40 particles with the Coulomb repulsion 1/r in a periodic 2D cell

40 identical classical particles lie in a periodic cell of area 40, which is a 1 : √3 rectangle. They and their images interact by v(r) = 1/r, in a uniform neutralizing background. Enclose e₀, the least value of the energy per particle e.

Bounds, including those on the frustration, are rounded outwards (lower ones down, upper ones up) after allowing for numerical error, which can move even a round value. Gaps come from the printed bounds.

The edges are 4.806, 8.324, and the wave exp(2πik·x) with indices (n₁ n₂) has k² = q/69.282, where q = 3n₁² + n₂². Take Ewald's split v = s + w with s = erfc(√π r)/r, and let a hat denote the Fourier transform. Then e = b + ½ Σ s(r) + ½ Σ m ŵ(k). The first sum is over a particle's partners and images, averaged over particles, and the second over k ≠ 0, with m = |Σ exp(2πik·x)|²/1600. The constant is b = [−ŝ(0) − w(0)]/2 = −2. Both sums are nonnegative, so e₀ ≥ −2.0001.

A Bravais lattice fits if its reciprocal basis has integer indices with determinant ±40. The best found are:
basis | q | first three r (partners) | ½ Σ s | ½ Σ m ŵ | e, at most
(5 0) (2 −8) | 75, 76 | 1.04 (2), 1.047 (2), 1.146 (2) | 0.02058 | 0.02058 | −1.95884
(4 5) (4 −5) | 73, 73 | 1.026 (4), 1.201 (2), 1.665 (2) | 0.02183 | 0.02183 | −1.95634
(0 8) (5 4) | 64, 91 | 0.961 (2), 1.146 (4), 1.778 (4) | 0.02375 | 0.02375 | −1.95250
(1 8) (5 0) | 67, 75 | 0.983 (2), 1.04 (2), 1.271 (2) | 0.02387 | 0.02387 | −1.95226
None of 304 numerical descents beats the first.

Following Delsarte and Yudin, move a function g(x) = Σ g_k cos(2πk·x)/40 from the first sum to the second. Both stay nonnegative if g lies below s summed over images and g_k ≥ −ŵ(k), and the bound rises by [g₀ − g(0)]/2. Linear programs find g, and Taylor bounds on boxes prove the inequality. Gaps are relative to the 0.0412 between b and the upper bound. Unused waves have g_k = 0, so their ½ Σ m ŵ is dropped, which is listed for the best trial on the same scale. The relaxed (dual) optimum can give an unused wave an impossible m ≤ −0.002, and the first with k² < 5.5 is named.
q up to | waves | lower bound | gap | dropped | violated | seconds
21 | 40 | −1.9960 | 90% | 50% | m(0 5) = −0.45 | 0.1
43 | 78 | −1.9845 | 62% | 50% | m(2 6) = −0.41 | 0.2
76 | 142 | −1.9798 | 51% | 8.6% | m(5 4) = −0.095 | 0.6
151 | 278 | −1.96072 | 4.6% | under 0.1% | m(2 12) = −0.24 | 0.7
229 | 422 | −1.96013 | 3.1% | under 0.1% | m(2 15) = −0.039 | 1.3
349 | 632 | −1.96012 | 3.1% | under 0.1% | m(3 18) = −0.018 | 2.2
So −1.96012 ≤ e₀ ≤ −1.95884.

Some waves of the best certificate, with m averaged over those related by symmetry (uncertified; 0 means zero within the solvers' tolerance):
indices | number | q | k | ŵ | ŵ + g_k | m, relaxed | m, trial
(0 1) | 2 | 1 | 0.120 | 6.35 | 6.39 | 0 | 0
(1 0) | 2 | 3 | 0.208 | 2.89 | 2.92 | 0 | 0
(0 2) | 2 | 4 | 0.240 | 2.28 | 2.30 | 0 | 0
(2 7) | 4 | 61 | 0.938 | 0.0199 | 0.00495 | 0 | 0
(3 6) | 4 | 63 | 0.954 | 0.0177 | 0.0034 | 0 | 0
(0 8) | 2 | 64 | 0.961 | 0.0166 | 0.0024 | 0 | 0
(4 4) | 4 | 64 | 0.961 | 0.0166 | 0.0021 | 0 | 0
(1 8) | 4 | 67 | 0.983 | 0.0139 | 0.0012 | 0 | 0
(4 5) | 4 | 73 | 1.026 | 0.00982 | 0 | 0.10 | 0
(5 0) | 2 | 75 | 1.040 | 0.00875 | 9.3×10⁻⁶ | 0 | 1
(2 8) | 4 | 76 | 1.047 | 0.00826 | 0 | 0.19 | 0.50
(3 7) | 4 | 76 | 1.047 | 0.00826 | 0 | 0.15 | 0
(5 1) | 4 | 76 | 1.047 | 0.00826 | 0 | 0.069 | 0
(5 2) | 4 | 79 | 1.068 | 0.00696 | 0 | 0.19 | 0
(0 9) | 2 | 81 | 1.081 | 0.00622 | 0 | 0.18 | 0
(1 9) | 4 | 84 | 1.101 | 0.00525 | 0 | 0.22 | 0
(4 6) | 4 | 84 | 1.101 | 0.00525 | 0 | 0.25 | 0
(5 3) | 4 | 84 | 1.101 | 0.00525 | 0 | 0.22 | 0
(3 8) | 4 | 91 | 1.146 | 0.00355 | 0 | 0.024 | 0.50
(5 4) | 4 | 91 | 1.146 | 0.00355 | 0.00037 | 0 | 0
(7 8) | 4 | 211 | 1.745 | 6.98×10⁻⁶ | 4.3×10⁻⁵ | 0 | 0.50
Over all waves, and from unrounded values, the trial's ½ Σ (ŵ + g_k) m is 4% of the gap, with 3% from (7 8), and its pairs' s − g is the rest.

The infinite triangular crystal has e = −1.960516. This cell provably frustrates it, by between 0.00039 and 0.0017 per particle.